Grand potential of free fermions on the bisected hexagonal lattice with two types of bond at T = 1/2

The infinite bisected hexagonal lattice has sites A to F in each cell (r₁,r₂). With a bare letter meaning cell 0, the bonds of type 1 are the translates of A–B, A–C, A–F(0,−1), B–D(−1,0), B–E, B–E(0,−1), C–D, C–E, C–E(1,−1), D–F, E–F and E–F(−1,0); those of type 2 are the translates of A–E, A–E(0,−1), A–E(1,−1), D–E, D–E(1,0) and D–E(1,−1). Spinless fermions hop with the one-particle matrix h, whose elements are −1 on type 1 and −2 on type 2, with site energies 1 measured from the chemical potential. With Boltzmann's constant 1, bound W = 1/2 − T ln 2 − Ω, where Ω is the grand potential per site.

Bounds are rounded outwards (lower ones down, upper ones up), and the gaps between them come from the printed numbers.

Over h's eigenvalues ε, Ω = ⟨ε⟩/2 − T⟨ln 2cosh(ε/2T)⟩. So W is the mean of g(x) = (1/2) ln cosh(√x) over the spectrum of x = h². As a sum of T ln(1 + x/ν²) over Matsubara frequencies ν, g has derivatives of alternating sign. The absolute entries of h map the site weights (2, 1, 1, 2, 3, 1) to (23, 11, 11, 23, 33, 11), at most 23/2 times as much, so x ≤ 529/4.

Summing the squares in a row of hᵏ gives the diagonal of h²ᵏ.
At A and D, h²: 3×2² + 4×1² = 16; h⁴: 16² + 3×9² + 9×4² + 18×2² = 715; h⁶: 3×106² + 3×38² + 22² + 3×19² + 6×18² + 3×11² + 6×9² + 24×4² = 42784.
At B, C and F, h²: 5×1² = 5; h⁴: 5² + 18×2² + 6×1² = 103; h⁶: 2×34² + 2×19² + 2×14² + 10×9² + 4×6² + 6×5² + 14×4² + 3² + 8×2² = 4795.
At E, h²: 6×2² + 7×1² = 31; h⁴: 31² + 6×9² + 18×2² = 1519; h⁶: 6×106² + 43² + 6×38² + 6×34² + 12×18² + 6×14² + 6×11² + 18×9² = 92113.

For k = 0, 1, …, the moments mₖ = ⟨xᵏ⟩ begin 1, 13, 543, 32011, 2142447, 152923843, 11364099777, 868583786741. The means of (529/4 − x)xᵏ begin 477/4, 4705/4, 159203/4, 8364031/4, 521659091/4, 35440313839/4.

A Gauss, Radau or Lobatto rule replaces the spectrum by a few weighted nodes with the same moments up to order K, fixing none, one or both ends of x's range as nodes. The others are the roots of a polynomial that is orthogonal under the weight which vanishes at those ends. The rule integrates a Hermite interpolant of g, whose remainder has one sign, so rules with a node at 0 give lower bounds and the others upper bounds.
K = 1: Lobatto gives (477/529) g(0) + (52/529) g(529/4), so W ≥ 0.531.
   Gauss gives g(13), so W ≤ 1.457.
K = 2: Radau gives (374/543) g(0) + (169/543) g(543/13), so W ≥ 0.897.
   Radau gives 0.9744 g(4705/477) + 0.02563 g(529/4) ≈ 1.1933 + 0.1385, so W ≤ 1.332.
K = 3: Lobatto gives 0.63885 g(0) + 0.35323 g(33.837) + 0.0079230 g(529/4) ≈ 0 + 0.9049 + 0.0428, so W ≥ 0.947.
   Gauss, from the roots of 187x² − 12476x + 60647, gives 0.86251 g(5.2788) + 0.1375 g(61.44) ≈ 0.6962 + 0.4912, so W ≤ 1.188.
K = 4: Radau, from the roots of 60647x² − 5234919x + 69322300, gives 0.4933 g(0) + 0.4186 g(16.33) + 0.088065 g(69.985) ≈ 0 + 0.7008 + 0.3378, so W ≥ 1.038.
   Radau, from the roots of x² − 60.231x + 260.34, gives 0.8397 g(4.687) + 0.15824 g(55.544) + 0.002079 g(529/4) ≈ 0.6234 + 0.5348 + 0.0112, so W ≤ 1.170.

Gaps are relative to the last row's midpoint, W ≈ 1.10, and some odd K are skipped.
K | W ≥ | W ≤ | gap/W
5 | 1.052 | 1.136 | 7.6%
6 | 1.079 | 1.130 | 4.6%
7 | 1.083 | 1.117 | 3.1%
8 | 1.091 | 1.114 | 2.1%
10 | 1.0962 | 1.1055 | 0.85%
12 | 1.0981 | 1.1022 | 0.37%
14 | 1.0991 | 1.1010 | 0.17%
16 | 1.09973 | 1.10052 | 0.072%
18 | 1.09999 | 1.10035 | 0.033%
20 | 1.10009 | 1.10026 | 0.015%
These rules and 20 exact moments took 0.5 s. The high-temperature series begins 13/4 − 181/8 + 32011/90 − 12140533/1680 ≈ −6890, with growing terms. At K = 8, knowing only x ≤ 529/2 gives W ≤ 1.115, and having no ceiling W ≤ 1.117, which multiply the gap by 1.0 and 1.1.

Now reverse the hopping's sign on the D–F bonds.
At A, h²: 3×2² + 4×1² = 16; h⁴: 16² + 2×9² + 7² + 9×4² + 18×2² = 683.
At B and C, h²: 5×1² = 5; h⁴: 5² + 17×2² + 6×1² = 99.
At D, h²: 3×2² + 4×1² = 16; h⁴: 16² + 2×9² + 7² + 6² + 11×4² + 15×2² = 739.
At E, h²: 6×2² + 7×1² = 31; h⁴: 31² + 6×9² + 2×4² + 16×2² = 1543.
At F, h²: 5×1² = 5; h⁴: 6² + 5² + 15×2² + 6×1² = 127.
The moments become 1, 13, 1645/3, 32523, 6618989/3, 160841923, …, first differing at m₂. With the same K for both models, it takes K = 10 to prove that this raises Ω, by W ≤ 1.0959 against the old bound, W ≥ 1.0962.